Stretching zero-point energy of 3-methylenecyclobutanone

Consider the 6 bonds to hydrogen of 3-methylenecyclobutanone (SMILES C=C1CC(=O)C1), leaving out all other motion: 1 and 2 are C–H (1.094 Å, a = 1.92 Å⁻¹); 3, 4, 5 and 6 are C–H (1.104 Å, a = 1.95 Å⁻¹). With Δrᵢ a bond's extension and aᵢ its Morse parameter, let xᵢ = aᵢΔrᵢ ∈ ℝ, pᵢ = −i∂/∂xᵢ and yᵢ = 1 − exp(−xᵢ). Wilson's kinetic matrix and B3LYP/def2-SVP force constants, rounded and without couplings under 0.4%, give symmetric matrices g and f. In cm⁻¹, H = p·gp + y·fy, with

p·gp = 66.8(p₁² + p₂²) + 68.9(p₃² + p₄² + p₅² + p₆²) − 4.7p₁p₂ − 3.3(p₃p₄ + p₅p₆),
y·fy = 38100(y₁² + y₂²) + 34300(y₃² + y₄² + y₅² + y₆²) + 460(y₃y₄ + y₅y₆).

Bound its lowest eigenvalue E. All claims are about this model, not about experiment.

Bounds, including any figure marked "at least", are rounded outwards (lower ones down, upper ones up); within lower bounds, ε and d·η/2 are rounded up, and the bonds' energies down. The percentages below come from the printed numbers.

Uncoupled, each bond would be a Morse oscillator with energy √(gᵢᵢfᵢᵢ) − gᵢᵢ/4, in all 2·1578.6307 + 4·1520.0681 = 9237.5338. Since |2gᵢⱼpᵢpⱼ| ≤ ε(gᵢᵢpᵢ² + gⱼⱼpⱼ²) for ε = |gᵢⱼ|/√(gᵢᵢgⱼⱼ), and likewise for f, paying for the cross terms leaves the shares (0.964, 0.964, 0.976, 0.976, 0.976, 0.976) of the gᵢᵢ and (1, 1, 0.993, 0.993, 0.993, 0.993) of the fᵢᵢ. So E ≥ 2·1550.25 + 4·1496.59 = 9086.86, and with one quantum in bond 3 the next level is at least 11979.19.

Completing a square with any vector field F(x) gives p·gp ≥ div F − F·g⁻¹F. Take F = N(y − η) for a matrix N with diagonal d, so that div F = Σdᵢ(1 − yᵢ), and put η = f⁻¹d/2. What remains is a quadratic form, and

E ≥ tr N − d·η/2 whenever f − Nᵀg⁻¹N ⪰ 0.

For N = diag(1567, 1567, 1523.8, 1523.8, 1523.8, 1523.8) that matrix has the pivots 1300, 1.74, 580, 5.22, 580, 5.22, and E ≥ 9229.2 − 99.47. The choice N = √(gf) makes the matrix vanish. Its trace is half the sum of the harmonic frequencies 3047.7, 3047.7, 3100.7, 3100.7, 3134.0, 3246.3, which before their rounding is at least 9338.6175. It has d = (1595.08, 1595.08, 1537.11, 1537.11, 1537.11, 1537.11) and η = (0.0209, 0.0209, 0.0223, 0.0223, 0.0223, 0.0223), whose unrounded values give d·η/2 ≤ 101.8147.

From above, take the product of exp(−bᵢ(1 − mᵢ)xᵢ + bᵢyᵢ), with b = (23.88, 23.88, 22.31, 22.31, 22.31, 22.31) and means ⟨y⟩ = m = (0.0209, 0.0209, 0.0223, 0.0223, 0.0223, 0.0223). Its energy is 4567.61 (kinetic) + 4568.42 (variances) + 101.97 (m·fm). Ritz's method multiplies it by polynomials in y. Each distance below is to the best opposite bound, 9236.811782 or 9236.811783, relative to the anharmonic correction 101.8147.

method | bound | distance | time
N diagonal | ≥ 9129.73 | 105% | 30 ms
N on bonds that meet (12 entries) | ≥ 9236.8028 | 0.0088% | 20 ms
N full (36 entries) | ≥ 9236.8028 | 0.0088% | 8 ms
degree 0 (1 function) | ≤ 9238.0 | 1.2% | 40 ms
degree 2 (28 functions) | ≤ 9236.830 | 0.018% | 40 ms
degree 4 (210 functions) | ≤ 9236.811801 | 1.9×10⁻⁵% | 50 ms
degree 6 (924 functions) | ≤ 9236.811783 | 9.8×10⁻⁷% | 60 ms

Temple's inequality, with the variance 0.001255 at degree 6 and the next level's bound 11979.19, gives E ≥ 9236.811782. That beats the full N. So 9236.811782 ≤ E ≤ 9236.811783 for 3-methylenecyclobutanone, and the uncoupled value is too high by at least 0.72.

Forcing some entries of N to zero, and maximizing its trace again, shows what the 5 kinds of pair with the largest |NᵢⱼNⱼᵢ| are worth; the loss is the fall in the lower bound. Couplings are relative to the geometric mean of the diagonal, and the correlation of the y's is the Ritz state's.

pairs | bonds | in g | in f | correlation | loss
(1,2) | C–H, C–H | −0.035 | 0 | −0.017 | 55
(3,4) (5,6) | C–H, C–H | −0.024 | 0.007 | −0.015 | 52
(1,3) (1,4) (2,5) (2,6) | C–H, C–H | 0 | 0 | 0.000 | <0.3
(1,5) (1,6) (2,3) (2,4) | C–H, C–H | 0 | 0 | 0.000 | <0.3
(3,5) (4,6) | C–H, C–H | 0 | 0 | 0.000 | <0.3

For other masses, recalculate the full N, and the Ritz value at degree 6 with b and m adapted to the new g. A deuteron on bond 1 makes g₁₁ = 35.99 and 8819.886 ≤ E ≤ 8819.897. A deuteron on bond 3 makes g₃₃ = 37.12 and 8835.6216 ≤ E ≤ 8835.6310. In this model deuterium therefore prefers bond 1 (C–H), by at least 15 cm⁻¹.

Gaps and ratios use the printed bounds unless stated. Intermediate decimals and uncertified values are each rounded from full precision. The final lower bound is from Temple's inequality.